Proving which of two geometries is lower

Example 1: HOO···CH₃···AlH₂ with C 1.83 Å from O5 and 2.38 Å from Al (doublet), in the valence orbitals of 6-31G

A. The reacting complex HOO···CH₃···AlH₂, with C 1.46 Å from O5 and 4.15 Å from Al, in a straight line. Its nuclei are fixed at these points, in Å:
C −0.413 0.843 0
H2 −1.385 0.372 0
H3 0.138 0.562 −0.886
H4 0.138 0.562 0.886
O5 −0.594 2.291 0
O6 0.748 2.759 0
H7 0.628 3.717 0
Al 0.102 −3.275 0
H9 −1.136 −4.213 0
H10 1.533 −3.879 0
We keep 25 electrons in 22 localized ROHF/6-31G valence orbitals of the doublet, freeze 16 core electrons and leave out everything beyond the span of the intrinsic atomic orbitals (built on a minimal ANO-RCC basis). They are 12 filled, 1 half filled and 9 empty valence. Its Hartree–Fock energy is −432.70514 hartree.

B. The reacting complex HOO···CH₃···AlH₂, with C 1.83 Å from O5 and 2.38 Å from Al, in a straight line. The nuclei that differ from A's are at C −0.367 0.475 0; H2 −1.439 0.341 0; H3 0.169 0.542 −0.935; H4 0.169 0.542 0.935; Al −0.072 −1.887 0; H9 −1.31 −2.824 0; H10 1.359 −2.491 0. We keep 25 electrons in 22 localized ROHF/6-31G valence orbitals of the doublet, freeze 16 core electrons and leave out everything beyond the span of the intrinsic atomic orbitals (built on a minimal ANO-RCC basis). They are 12 filled, 1 half filled and 9 empty valence. Its Hartree–Fock energy is −432.62170 hartree.

Each has a Hamiltonian H in its orbitals, defined by its integrals rounded to doubles. Let E(A) and E(B) be their lowest doublet energies, in this finite basis and not the continuum. They are in millihartree, each measured from its own Hartree–Fock energy as rounded above. Hartree–Fock means the solution that our iterations reach, which need not be the lowest. Bounds are proved, rounding errors included, and other numbers are only computed. The bounds on each energy are rounded outwards, and their sums and differences come from the printed numbers. A solve can stop short of its optimum, usually by under 0.1 millihartree, so two solves of the same program can differ slightly. We want the change in total energy from A to B, with the nuclei fixed. Hartree–Fock puts it at 83.44, so it is D = 83.44 + E(B) − E(A).

To gauge the correlation, we look at some of the strongest pair excitations, which move both electrons of a filled orbital i to an empty one a. Each couples to Hartree–Fock by K = (ia|ia) and lies Δ above it, so mixing in that one alone changes the energy by Δ/2 − √(Δ²/4 + K²).
A. Pair excitations: σ(O5–O6) → σ*(O5–O6) has K = 226 and Δ = 1493, which give −33.5; σ(C–O5) → σ*(C–O5) has K = 177 and Δ = 1923, which give −16.2.
B. Pair excitations: σ(O5–O6) → σ*(O5–O6) has K = 223 and Δ = 1515, which give −32.1; σ(O6–H7) → σ*(O6–H7) has K = 180 and Δ = 2115, which give −15.2.

A lower bound L comes from a semidefinite program that writes H − L as a sum of squares, plus terms that vanish at this electron number and spin. The P, Q and G conditions supply the squares O†O in which O is a sum of terms a_p a_q (P), of terms a†_p a†_q (Q), or of terms a†_p a_q and a constant (G). The T2′ condition supplies (C + u)†(C + u) + (C + v)(C + v)†, whose three-body parts cancel. Here C is a sum of cubic terms a†_p a_q a_r, and u and v are sums of single annihilators. We take the state with S_z = S, and use the terms of T2′ that change S_z by ½. The dual program minimizes the energy over one- and two-electron density matrices that give the vanishing terms a zero mean and no allowed square a negative one. No real state need have these relaxed density matrices. A square's mean is a quadratic form in its coefficients, so each condition says that this form's matrix has no negative eigenvalue. To write it, we normal-order the terms with respect to Hartree–Fock, and count distinct products of spin-orbital operators as orthonormal.

Upper bounds come from selected-CI trial states. For each energy we try two or more choices of orbitals and starting point, suggested by a rough solve with T2′ in full, and keep the most promising.

Errors don't cancel when we bound each energy separately: a lower bound on D needs lower bounds on the energies that it adds and upper bounds on those that it subtracts. We first compute a series of bounds on each energy, from cheap to costly. To see which of them matter for D, we then start from the cheapest and bring in the others one at a time. Each step goes where the slack is, as judged from the bounds already in use. We estimate each energy as its trial state's plus the second-order perturbation correction, and a bound's slack as its distance from that estimate. If a lower bound passes the estimate, we measure the slack from that bound instead. Where a second-order correction has too many terms to sum, we estimate it from a random sample of them. Until the sign of D is proved, we aim to prove the sign of its present estimate. A lower bound is raised by allowing T2′ on more index triples pqr, with any u and v. Occupied means filled or half filled in Hartree–Fock. We give the lowest eigenvalue of that T2′ matrix at the previous lower bound's relaxed density matrices, in thousandths. A negative eigenvalue is a violation, and any above −0.05 is shown as 0.

We start with the smallest trial states, and the lower bounds from P, Q and G alone:
energy | determinants | in | upper bound | correction | estimate | lower bound
E(A) | 2,000 | localized orbitals | −189.65 | −7.71 | −197.36 | −246.06
E(B) | 2,000 | localized orbitals | −200.44 | −12.04 | −212.48 | −281.33
So D ≥ 83.44 − 281.33 + 189.65 = −8.24 and D ≤ 83.44 − 200.44 + 246.06 = 129.06, and we estimate D ≈ 68.32.

Step 1, aiming to prove D > 0. The slack that we can reduce is 7.71 above E(A) and 68.85 below E(B).
We take the next lower bound on E(B), which allows T2′ on the 6760 triples with at least two indices occupied, where the lowest eigenvalue is −49.7. Then E(B) ≥ −237.43, which gains 43.90.
So D ≥ 83.44 − 237.43 + 189.65 = 35.66.

That proves that A lies below B. We go on to narrow the interval.

Step 2. The slack that we can reduce is 48.70 below E(A), 7.71 above E(A), 24.95 below E(B) and 12.04 above E(B).
We take the next lower bound on E(A), which allows T2′ on the 6760 triples with at least two indices occupied, where the lowest eigenvalue is −30.8. Then E(A) ≥ −209.08, which gains 36.98.
So D ≤ 83.44 − 200.44 + 209.08 = 92.08.

Step 3. The slack that we can reduce is 11.72 below E(A), 7.71 above E(A), 24.95 below E(B) and 12.04 above E(B).
We take the next lower bound on E(B), which allows T2′ on the 9919 triples with at least one index occupied, where the lowest eigenvalue is −10.1. Then E(B) ≥ −220.36, which gains 17.07.
So D ≥ 83.44 − 220.36 + 189.65 = 52.73.

Step 4. The slack that we can reduce is 11.72 below E(A), 7.71 above E(A), 7.88 below E(B) and 12.04 above E(B).
We take the next trial state for E(B), of about 20,000 determinants. Then E(B) ≤ −212.69, which gains 12.25, and the correction of −4.14 makes the estimate −216.83.
So D ≤ 83.44 − 212.69 + 209.08 = 79.83.

Step 5. The slack that we can reduce is 11.72 below E(A), 7.71 above E(A), 3.53 below E(B) and 4.14 above E(B).
We take the next lower bound on E(A), which allows T2′ on the 9919 triples with at least one index occupied, where the lowest eigenvalue is −4.3. Then E(A) ≥ −200.17, which gains 8.91.
So D ≤ 83.44 − 212.69 + 200.17 = 70.92.

Step 6. The slack that we can reduce is 2.81 below E(A), 7.71 above E(A), 3.53 below E(B) and 4.14 above E(B).
We take the next trial state for E(A), of about 10,000 determinants. Then E(A) ≤ −195.15, which gains 5.50, and the correction of −2.84 makes the estimate −197.99.
So D ≥ 83.44 − 220.36 + 195.15 = 58.23.

Step 7. The slack that we can reduce is 2.18 below E(A), 2.84 above E(A), 3.53 below E(B) and 4.14 above E(B).
We take the next trial state for E(B), of about 400,000 determinants. Then E(B) ≤ −216.61, which gains 3.92, and the correction of −0.63 makes the estimate −217.24.
So D ≤ 83.44 − 216.61 + 200.17 = 67.00.

Step 8. The slack that we can reduce is 2.18 below E(A), 2.84 above E(A), 3.12 below E(B) and 0.63 above E(B).
We take the next lower bound on E(B), which allows T2′ on all 10648 triples, where the lowest eigenvalue is −1.3. Then E(B) ≥ −219.31, which gains 1.05.
So D ≥ 83.44 − 219.31 + 195.15 = 59.28.

Step 9. The slack that we can reduce is 2.18 below E(A), 2.84 above E(A) and 0.63 above E(B).
We take the next trial state for E(A), of about 100,000 determinants. Then E(A) ≤ −197.73, which gains 2.58, and the correction of −0.66 makes the estimate −198.39.
So D ≥ 83.44 − 219.31 + 197.73 = 61.86.

Step 10. The slack that we can reduce is 1.78 below E(A), 0.66 above E(A) and 0.63 above E(B).
We take the next lower bound on E(A), which allows T2′ on all 10648 triples, where the lowest eigenvalue is −0.7. Then E(A) ≥ −199.54, which gains 0.63.
So D ≤ 83.44 − 216.61 + 199.54 = 66.37.

Step 11. The slack that we can reduce is 0.66 above E(A) and 0.63 above E(B).
We take the next trial state for E(A), of about 500,000 determinants. Then E(A) ≤ −198.25, which gains 0.52, and the correction of −0.18 makes the estimate −198.43.
So D ≥ 83.44 − 219.31 + 198.25 = 62.38.

Step 12. The slack that we can reduce is 0.18 above E(A) and 0.63 above E(B).
We take the next trial state for E(B), of about 2 million determinants. Then E(B) ≤ −217.11, which gains 0.50, and the correction of −0.17 makes the estimate −217.28.
So D ≤ 83.44 − 217.11 + 199.54 = 65.87.

Step 13. The slack that we can reduce is 0.18 above E(A).
We take the next trial state for E(A), of about 2.3 million determinants. Then E(A) ≤ −198.40, which gains 0.15, and the correction of −0.05 makes the estimate −198.45.
So D ≥ 83.44 − 219.31 + 198.40 = 62.53.

In the end 62.53 ≤ D ≤ 65.87, which is about 39.2 to 41.3 kcal/mol. The estimated slack that remains is 3.12 in the lower bounds and 0.22 in the upper bounds.

Example 2: the radical CH₃OS (SMILES CO[S]) with its C–O bond stretched to 1.85 Å, in 6-31G

The definitions and methods carry over from above, with every symbol now referring to this example.

A. The radical CH₃OS (SMILES CO[S]). Its nuclei are fixed at these points, in Å:
C 0.239 −1.515 0
O −0.584 −0.37 0
S 0.12 1.095 0
H4 0.874 −1.545 0.89
H5 0.874 −1.545 −0.89
H6 −0.436 −2.371 0
We keep 19 electrons in 30 localized ROHF/6-31G orbitals of the doublet, and freeze 14 core electrons. They are 9 filled, 1 half filled, 5 empty valence and 15 outer. Its Hartree–Fock energy is −511.84172 hartree.

B. The radical CH₃OS (SMILES CO[S]), with its C–O bond stretched from 1.41 to 1.85 Å. The nuclei that differ from A's are at O −0.841 −0.013 0; S −0.137 1.452 0. We keep 19 electrons in 30 localized ROHF/6-31G orbitals of the doublet, and freeze 14 core electrons. They are 9 filled, 1 half filled, 5 empty valence and 15 outer. Its Hartree–Fock energy is −511.78824 hartree.

Let E(A) and E(B) be their lowest doublet energies, in this finite basis and not the continuum. They are in millihartree, each measured from its own Hartree–Fock energy as rounded above. We want the change in total energy from A to B, with the nuclei fixed. Hartree–Fock puts it at 53.48, so it is D = 53.48 + E(B) − E(A).

A. Pair excitations: σ(C–O) → σ*(C–O) has K = 176 and Δ = 2053, which give −15.0; σ(C–H6) → σ*(C–H6) has K = 159 and Δ = 1697, which give −14.8.
B. Pair excitations: σ(C–O) → σ*(C–O) has K = 155 and Δ = 1231, which give −19.2; σ(O–S) → σ*(O–S) has K = 152 and Δ = 1530, which give −15.0.

Occupied means filled or half filled in Hartree–Fock, and outer orbitals are the empty ones beyond the valence shells.

We start with the smallest trial states, and the lower bounds from P, Q and G alone:
energy | determinants | in | upper bound | correction | estimate | lower bound
E(A) | 1,000 | localized orbitals | −207.87 | −78.52 | −286.39 | −375.97
E(B) | 2,000 | localized orbitals | −251.32 | −60.22 | −311.54 | −404.47
So D ≥ 53.48 − 404.47 + 207.87 = −143.12 and D ≤ 53.48 − 251.32 + 375.97 = 178.13, and we estimate D ≈ 28.33.

Step 1, aiming to prove D > 0. The slack that we can reduce is 78.52 above E(A) and 92.93 below E(B).
We take the next lower bound on E(B), which allows T2′ on the 3000 triples with q and r occupied, where the lowest eigenvalue is −26.2. Then E(B) ≥ −376.83, which gains 27.64.
So D ≥ 53.48 − 376.83 + 207.87 = −115.48.

Step 2, aiming to prove D > 0. The slack that we can reduce is 78.52 above E(A) and 65.29 below E(B).
We take the next trial state for E(A), of about 20,000 determinants. Then E(A) ≤ −263.19, which gains 55.32, and the correction of −20.14 makes the estimate −283.33.
So D ≥ 53.48 − 376.83 + 263.19 = −60.16.

Step 3, aiming to prove D > 0. The slack that we can reduce is 20.14 above E(A) and 65.29 below E(B).
We take the next lower bound on E(B), which allows T2′ on the 15000 triples with q or r occupied, where the lowest eigenvalue is −26.4. Then E(B) ≥ −329.33, which gains 47.50.
So D ≥ 53.48 − 329.33 + 263.19 = −12.66.

Step 4, aiming to prove D > 0. The slack that we can reduce is 20.14 above E(A) and 17.79 below E(B).
We take the next trial state for E(A), of about 400,000 determinants. Then E(A) ≤ −278.67, which gains 15.48, and the correction of −7.08 makes the estimate −285.75.
So D ≥ 53.48 − 329.33 + 278.67 = 2.82.

That proves that A lies below B. We go on to narrow the interval.

Step 5. The slack that we can reduce is 90.22 below E(A), 7.08 above E(A), 17.79 below E(B) and 60.22 above E(B).
We take the next lower bound on E(A), which allows T2′ on the 3000 triples with q and r occupied, where the lowest eigenvalue is −22.6. Then E(A) ≥ −340.58, which gains 35.39.
So D ≤ 53.48 − 251.32 + 340.58 = 142.74.

Step 6. The slack that we can reduce is 54.83 below E(A), 7.08 above E(A), 17.79 below E(B) and 60.22 above E(B).
We take the next trial state for E(B), of about 40,000 determinants. Then E(B) ≤ −292.11, which gains 40.79, and the correction of −18.64 makes the estimate −310.75.
So D ≤ 53.48 − 292.11 + 340.58 = 101.95.

Step 7. The slack that we can reduce is 54.83 below E(A), 7.08 above E(A), 18.58 below E(B) and 18.64 above E(B).
We take the next lower bound on E(A), which allows T2′ on the 15000 triples with q or r occupied, where the lowest eigenvalue is −21.4. Then E(A) ≥ −299.26, which gains 41.32.
So D ≤ 53.48 − 292.11 + 299.26 = 60.63.

Step 8. The slack that we can reduce is 13.51 below E(A), 7.08 above E(A), 18.58 below E(B) and 18.64 above E(B).
We take the next trial state for E(B), of about 400,000 determinants. Then E(B) ≤ −304.08, which gains 11.97, and the correction of −7.99 makes the estimate −312.07.
So D ≤ 53.48 − 304.08 + 299.26 = 48.66.

Step 9. The slack that we can reduce is 13.51 below E(A), 7.08 above E(A), 17.26 below E(B) and 7.99 above E(B).
We take the next lower bound on E(B), which allows T2′ on all 27000 triples, where the lowest eigenvalue is −6.4. Then E(B) ≥ −316.37, which gains 12.96.
So D ≥ 53.48 − 316.37 + 278.67 = 15.78.

Step 10. The slack that we can reduce is 13.51 below E(A), 7.08 above E(A) and 7.99 above E(B).
We take the next lower bound on E(A), which allows T2′ on all 27000 triples, where the lowest eigenvalue is −3.3. Then E(A) ≥ −288.74, which gains 10.52.
So D ≤ 53.48 − 304.08 + 288.74 = 38.14.

Step 11. The slack that we can reduce is 7.08 above E(A) and 7.99 above E(B).
We take the next trial state for E(B), of about 2 million determinants. Then E(B) ≤ −308.79, which gains 4.71, and the correction of −3.85 makes the estimate −312.64.
So D ≤ 53.48 − 308.79 + 288.74 = 33.43.

Step 12. The slack that we can reduce is 7.08 above E(A).
We take the next trial state for E(A), of about 2 million determinants. Then E(A) ≤ −282.56, which gains 3.89, and the correction of −3.28 makes the estimate −285.84.
So D ≥ 53.48 − 316.37 + 282.56 = 19.67.

In the end 19.67 ≤ D ≤ 33.43, which is about 12.3 to 21.0 kcal/mol. The estimated slack that remains is 6.63 in the lower bounds and 7.13 in the upper bounds.

Example 3: CH₂=CHCH₂···Cl···H with Cl 2.19 Å from C2 and 1.74 Å from H10 (doublet), in the valence orbitals of 6-31G

The definitions and methods carry over from above, with every symbol now referring to this example.

A. The reacting complex CH₂=CHCH₂···Cl···H, with Cl 1.82 Å from C2 and 3.51 Å from H10, in a straight line. Its nuclei are fixed at these points, in Å:
Cl 0.055 0.059 1.447
C2 −0.033 −0.807 −0.151
C3 −0.437 0.141 −1.229
C4 0.284 0.408 −2.302
H5 −0.773 −1.602 −0.053
H6 0.936 −1.252 −0.365
H7 −1.395 0.624 −1.084
H8 1.241 −0.059 −2.471
H9 −0.047 1.101 −3.056
H10 0.225 1.731 4.529
We keep 25 electrons in 22 localized ROHF/6-31G valence orbitals of the doublet, freeze 16 core electrons and leave out everything beyond the span of the intrinsic atomic orbitals (built on a minimal ANO-RCC basis). They are 12 filled, 1 half filled and 9 empty valence. Its Hartree–Fock energy is −576.40442 hartree.

B. The reacting complex CH₂=CHCH₂···Cl···H, with Cl 2.19 Å from C2 and 1.74 Å from H10, in a straight line. The nuclei that differ from A's are at Cl 0.073 0.236 1.772; H10 0.157 1.064 3.3. We keep 25 electrons in 22 localized ROHF/6-31G valence orbitals of the doublet, freeze 16 core electrons and leave out everything beyond the span of the intrinsic atomic orbitals (built on a minimal ANO-RCC basis). They are 12 filled, 1 half filled and 9 empty valence. Its Hartree–Fock energy is −576.35426 hartree.

Let E(A) and E(B) be their lowest doublet energies, in this finite basis and not the continuum. They are in millihartree, each measured from its own Hartree–Fock energy as rounded above. We want the change in total energy from A to B, with the nuclei fixed. Hartree–Fock puts it at 50.16, so it is D = 50.16 + E(B) − E(A).

A. Pair excitations: π(C3–C4) → π*(C3–C4) has K = 139 and Δ = 673, which give −27.6; σ(C2–H5) → σ*(C2–H5) has K = 158 and Δ = 1709, which give −14.5.
B. Pair excitations: π(C3–C4) → π*(C3–C4) has K = 134 and Δ = 694, which give −25.0; σ(C2–H5) → σ*(C2–H5) has K = 158 and Δ = 1714, which give −14.4.

Occupied means filled or half filled in Hartree–Fock.

We start with the smallest trial states, and the lower bounds from P, Q and G alone:
energy | determinants | in | upper bound | correction | estimate | lower bound
E(A) | 2,000 | localized orbitals | −200.76 | −15.90 | −216.66 | −291.70
E(B) | 2,000 | localized orbitals | −216.36 | −20.42 | −236.78 | −322.43
So D ≥ 50.16 − 322.43 + 200.76 = −71.51 and D ≤ 50.16 − 216.36 + 291.70 = 125.50, and we estimate D ≈ 30.04.

Step 1, aiming to prove D > 0. The slack that we can reduce is 15.90 above E(A) and 85.65 below E(B).
We take the next lower bound on E(B), which allows T2′ on the 6760 triples with at least two indices occupied, where the lowest eigenvalue is −36.7. Then E(B) ≥ −262.33, which gains 60.10.
So D ≥ 50.16 − 262.33 + 200.76 = −11.41.

Step 2, aiming to prove D > 0. The slack that we can reduce is 15.90 above E(A) and 25.55 below E(B).
We take the next lower bound on E(B), which allows T2′ on all 10648 triples, where the lowest eigenvalue is −11.2. Then E(B) ≥ −244.16, which gains 18.17.
So D ≥ 50.16 − 244.16 + 200.76 = 6.76.

That proves that A lies below B. We go on to narrow the interval.

Step 3. The slack that we can reduce is 75.04 below E(A), 15.90 above E(A) and 20.42 above E(B).
We take the next lower bound on E(A), which allows T2′ on the 6760 triples with at least two indices occupied, where the lowest eigenvalue is −29.8. Then E(A) ≥ −234.03, which gains 57.67.
So D ≤ 50.16 − 216.36 + 234.03 = 67.83.

Step 4. The slack that we can reduce is 17.37 below E(A), 15.90 above E(A) and 20.42 above E(B).
We take the next trial state for E(B), of about 10,000 determinants. Then E(B) ≤ −230.93, which gains 14.57, and the correction of −10.39 makes the estimate −241.32.
So D ≤ 50.16 − 230.93 + 234.03 = 53.26.

Step 5. The slack that we can reduce is 17.37 below E(A), 15.90 above E(A) and 10.39 above E(B).
We take the next lower bound on E(A), which allows T2′ on all 10648 triples, where the lowest eigenvalue is −7.9. Then E(A) ≥ −219.02, which gains 15.01.
So D ≤ 50.16 − 230.93 + 219.02 = 38.25.

Step 6. The slack that we can reduce is 15.90 above E(A) and 10.39 above E(B).
We take the next trial state for E(A), of about 40,000 determinants. Then E(A) ≤ −214.16, which gains 13.40, and the correction of −2.98 makes the estimate −217.14.
So D ≥ 50.16 − 244.16 + 214.16 = 20.16.

Step 7. The slack that we can reduce is 2.98 above E(A) and 10.39 above E(B).
We take the next trial state for E(B), of about 50,000 determinants. Then E(B) ≤ −237.24, which gains 6.31, and the correction of −4.79 makes the estimate −242.03.
So D ≤ 50.16 − 237.24 + 219.02 = 31.94.

Step 8. The slack that we can reduce is 2.98 above E(A) and 4.79 above E(B).
We take the next trial state for E(B), of about 1 million determinants. Then E(B) ≤ −241.32, which gains 4.08, and the correction of −0.72 makes the estimate −242.04.
So D ≤ 50.16 − 241.32 + 219.02 = 27.86.

Step 9. The slack that we can reduce is 2.98 above E(A) and 0.72 above E(B).
We take the next trial state for E(A), of about 400,000 determinants. Then E(A) ≤ −216.52, which gains 2.36, and the correction of −0.71 makes the estimate −217.23.
So D ≥ 50.16 − 244.16 + 216.52 = 22.52.

Step 10. The slack that we can reduce is 0.71 above E(A) and 0.72 above E(B).
We take the next trial state for E(B), of about 2 million determinants. Then E(B) ≤ −241.63, which gains 0.31, and the correction of −0.40 makes the estimate −242.03.
So D ≤ 50.16 − 241.63 + 219.02 = 27.55.

Step 11. The slack that we can reduce is 0.71 above E(A).
We take the next trial state for E(A), of about 2 million determinants. Then E(A) ≤ −217.10, which gains 0.58, and the correction of −0.25 makes the estimate −217.35.
So D ≥ 50.16 − 244.16 + 217.10 = 23.10.

In the end 23.10 ≤ D ≤ 27.55, which is about 14.5 to 17.3 kcal/mol. The estimated slack that remains is 3.80 in the lower bounds and 0.65 in the upper bounds.